Relaxation rate of a birth–death process with self-repressed production

A count n = 0, 1, 2, … rises by one at rate b(n) = 20/(n + 1) (self-repressed production) and falls by one at rate d(n) = n + 6n/(n² + 16) (decay + substrate-inhibited removal). Bound the generator's gap Δ, with no cut-off on n.

Bounds are rounded outwards (lower ones down, upper ones up), and the constant B in Hardy's inequality is rounded up. Percentages come from the printed bounds.

For any observable f, the differences f(n+1) − f(n) decay under a tridiagonal matrix whose row n is −d(n), a(n) = b(n) + d(n+1), −b(n+1). Constants drop out, so its lowest level is Δ. A positive trial vector with successive ratios v(n) gives Chen's Barta-type bound Δ ≥ inf κ(n), κ = a(n) − d(n)/v(n−1) − b(n+1)v(n).
With v = 1, κ = (n⁶ + 5n⁵ + 55n⁴ + 151n³ + 1160n² + 1796n + 6176)/[(n + 2)(n + 1)(n² + 2n + 17)(n² + 16)], and runs 193/17, 4.58, 209/75, 2.03, 1.65, 1.44, …. Its infimum is the limit n → ∞, so Δ ≥ 1.
With v = 6/5, κ = (n⁷ + 11n⁶ + 53n⁵ + 423n⁴ + 650n³ + 6610n² + 4228n + 30528)/[6(n + 2)(n + 1)(n² + 2n + 17)(n² + 16)], and runs 159/17, 3.47, 2.22, 1.85, 1.77, 1.82, 1.93, …. Its least value is at n = 4, so Δ ≥ 1.77.

From π(n+1)/π(n) = b(n)/d(n+1), the equilibrium π runs 0.0024, 0.0358, 0.1376, 0.2467, 0.2597, 0.1812, 0.0903, 0.0337, 0.0098, 0.0023, …, with median 4. Hardy's inequality gives Δ ≥ 1/(4B), where B is the largest product of a tail's probability and the resistance Σ1/(πb) between it and the median. From the unrounded π, the largest on each side are 0.4225 × 0.8108 for n ≤ 3 and 0.1366 × 2.618 for n ≥ 6. So Δ ≥ 1/(4 × 0.358) ≥ 0.698.

To force κ ≥ x, take p(n) = b(n+1)v(n) from the pivots p(n) = a(n) − x − b(n)d(n)/p(n−1). Long values of b, d and a are shown to five digits, but used unrounded:
n | b | d | a | p at x = 1.93, rounded down | at 1.94, up
0 | 20 | 0 | 363/17 | 19.42 | 19.42
1 | 10 | 23/17 | 12.6 | 9.973 | 9.964
2 | 20/3 | 2.6 | 779/75 | 6.718 | 6.708
3 | 5 | 3.72 | 9.75 | 5.051 | 5.038
4 | 4 | 4.75 | 399/41 | 4.04 | 4.021
5 | 10/3 | 235/41 | 391/39 | 3.366 | 3.335
6 | 20/7 | 87/13 | 4779/455 | 2.892 | 2.83
7 | 2.5 | 497/65 | 11.1 | 2.56 | 2.406
8 | 20/9 | 8.6 | 11.779 | 2.383 | 1.896
9 | 2 | 927/97 | 363/29 | 2.566 | 0.4964
10 | 20/11 | 305/29 | 13.300 | – | −27.16
As p(9) ≥ (4/3)b(10), continue with v = 4/3. Then κ(10 + j) − 1.93 ≥ (75j⁷ + 5346j⁶ + 163390j⁵ + 2774636j⁴ + 28206375j³ + 170967114j² + 568551160j + 792809024)/[300(j + 11)(j + 12)(j² + 22j + 137)(j² + 20j + 116)] ≥ 0, so Δ ≥ 1.93. The pivot −27.16 shows that a finite block has a level at or below 1.94, so Δ ≤ 1.94.

The same two tests, with x optimized:
pivots kept | tail v | Δ ≥ | Δ ≤ | width over the best upper bound | seconds
2 | 6/5 | 1.77 | 11.3 | 493% | 0.3
4 | 6/5 | 1.77 | 4.49 | 141% | 0.3
6 | 6/5 | 1.912 | 2.55 | 33% | 0.3
8 | 8/7 | 1.9315 | 2.030 | 5.1% | 0.3
10 | 10/9 | 1.93333 | 1.9409 | 0.39% | 0.3
12 | 11/10 | 1.93341 | 1.93368 | 0.014% | 0.3
14 | 11/10 | 1.93342 | 1.93343 | <0.001% | 0.3

So 1.93342 ≤ Δ ≤ 1.93343, a width of under 0.001% of the upper bound. Hardy reaches 36% of that bound, and v = 6/5 reaches 92%. The test function n has ⟨b⟩/Var n ≈ 4.57/2.22, about 1.06 times that bound (uncertified).